An image state outside a dielectric in a parallel magnetic field

The image charge is 0.5, and its plane lies β = 1 behind the wall, so v = 0.125/(z + 1). In atomic units H = −½ d²/dz² + V on the continuum z > 0, with a hard wall at 0 and V = −v + 0.0008z², for B = 0.04 and an orbit centred on the wall. Enclose E, the lowest level.

Bounds are rounded outwards (lower ones down, upper ones up), and coefficients so as to lower each tangent and raise the parabola. Gaps and percentages come from the printed numbers.

Near 0, v ≈ 0.125 − 0.125z, and far out v ≈ 0.125/z − 0.125/z². Since V ≥ −0.125/z, the Coulomb level with no nodes, n = 1, gives E ≥ −0.125²/(2·1²) = −1/128. V is convex in 1/z, so it lies above its tangent at z = 4.5, 0.04446 − 0.2295/z. Hence E ≥ 0.04446 − 0.2295²/(2·1²) ≥ 0.01812. V is concave in z², so it lies below the parabola −0.02622 + 0.001034z² that touches at z = 5.8. Its frequency is ω = √0.002068, so E ≤ −0.02622 + 1.5ω ≤ 0.042.

The positive function ψ = z (z + 85)^(306) exp(−3.643z) has
  Hψ/ψ = V − 6.6357245 + 0.043/z + 1118.358/(z + 85) − 46665/(z + 85)².
Interval arithmetic shows that this exceeds 0.0364 everywhere, so by Barta's theorem E does too.
Some values, each from the unrounded v:
z | z·v | V | tangent | parabola | Hψ/ψ
0.2 | 0.0208 | −0.104 | −1.10 | −0.0262 | 0.173
0.5 | 0.0417 | −0.0831 | −0.415 | −0.0260 | 0.0639
1 | 0.0625 | −0.0617 | −0.185 | −0.0252 | 0.0402
3 | 0.0938 | −0.0241 | −0.0320 | −0.0169 | 0.0372
4 | 0.100 | −0.0122 | −0.0129 | −0.00968 | 0.0373
5 | 0.104 | −8.33e-4 | −0.00144 | −3.70e-4 | 0.0371
8 | 0.111 | 0.0373 | 0.0158 | 0.0400 | 0.0369
10 | 0.114 | 0.0686 | 0.0215 | 0.0772 | 0.0388
30 | 0.121 | 0.716 | 0.0368 | 0.904 | 0.278

Temple's E ≥ ⟨H⟩ − variance/(ρ − ⟨H⟩) needs a floor ρ under all but one level. The tangent at z = 6.7, with n = 2, gives 0.1056 − 0.5759²/(2·2²) ≥ 0.0641. Counting nodes in a staircase below V gives ρ = 0.1201. The trial φ = z (1 + 0.41z)exp(−0.41z) has Hφ = z (0.25215 − 0.0344605z)exp(−0.41z) + Vφ, so ⟨H⟩ ≈ 0.036021 − 0.024248 + 0.027535 = 0.039308, the first term being kinetic, with variance 3.95e-4. Subtracting 3.95e-4/0.0808 gives E ≥ 0.0344.

Lehmann's and Ritz's bounds from z (1 + αz)exp(−αz), with a geometric sequence of α chosen afresh in each row. The moments (uncertified) are Ritz's, and the variance is that of the mixture with the highest Temple bound. Gaps are relative to the last ⟨v⟩.
functions | first α | ratio | ⟨z⟩ | ⟨v⟩ | variance | lower | upper | gap/⟨v⟩ | seconds, given the α
1 | 0.41 | – | 5.23 | 0.0242 | 4.0e-4 | 0.0344 | 0.0394 | 0.21 | 0.01
2 | 0.46 | 1.3 | 5.35 | 0.0234 | 1.3e-4 | 0.0365 | 0.0382 | 0.072 | 0.01
3 | 0.54 | 1.3 | 5.22 | 0.0235 | 4.8e-5 | 0.03705 | 0.03753 | 0.020 | 0.02
5 | 0.4 | 1.3 | 5.21 | 0.0235 | 6.5e-6 | 0.037319 | 0.037387 | 0.0029 | 0.02
8 | 0.4 | 1.2 | 5.21 | 0.0235 | 1.7e-7 | 0.0373710 | 0.0373729 | 8.1e-5 | 0.03
12 | 0.3 | 1.2 | 5.21 | 0.0235 | 3.2e-8 | 0.03737230 | 0.03737264 | 1.4e-5 | 0.05
17 | 0.2 | 1.2 | 5.21 | 0.0235 | 5.3e-10 | 0.0373726012 | 0.0373726074 | 2.6e-7 | 0.08

So 0.0373726012 ≤ E ≤ 0.0373726074. Half of the variance comes from z < 5.5 with one function, and from z < 12 with 17. Relative to ⟨v⟩, the earlier lower bounds fall short of the best upper one by 192% (Coulomb), 82% (tangent) and 4.1% (Barta).

Varying B:
B | tangent | parabola | lower | upper
0.014 | −0.00072 | 0.00934 | 0.005610 | 0.005612
0.028 | 0.00889 | 0.02644 | 0.022147 | 0.022148
0.04 | 0.01812 | 0.042 | 0.037372 | 0.037373
0.056 | 0.03114 | 0.06335 | 0.058432 | 0.058443
0.112 | 0.0796 | 0.14085 | 0.135419 | 0.135421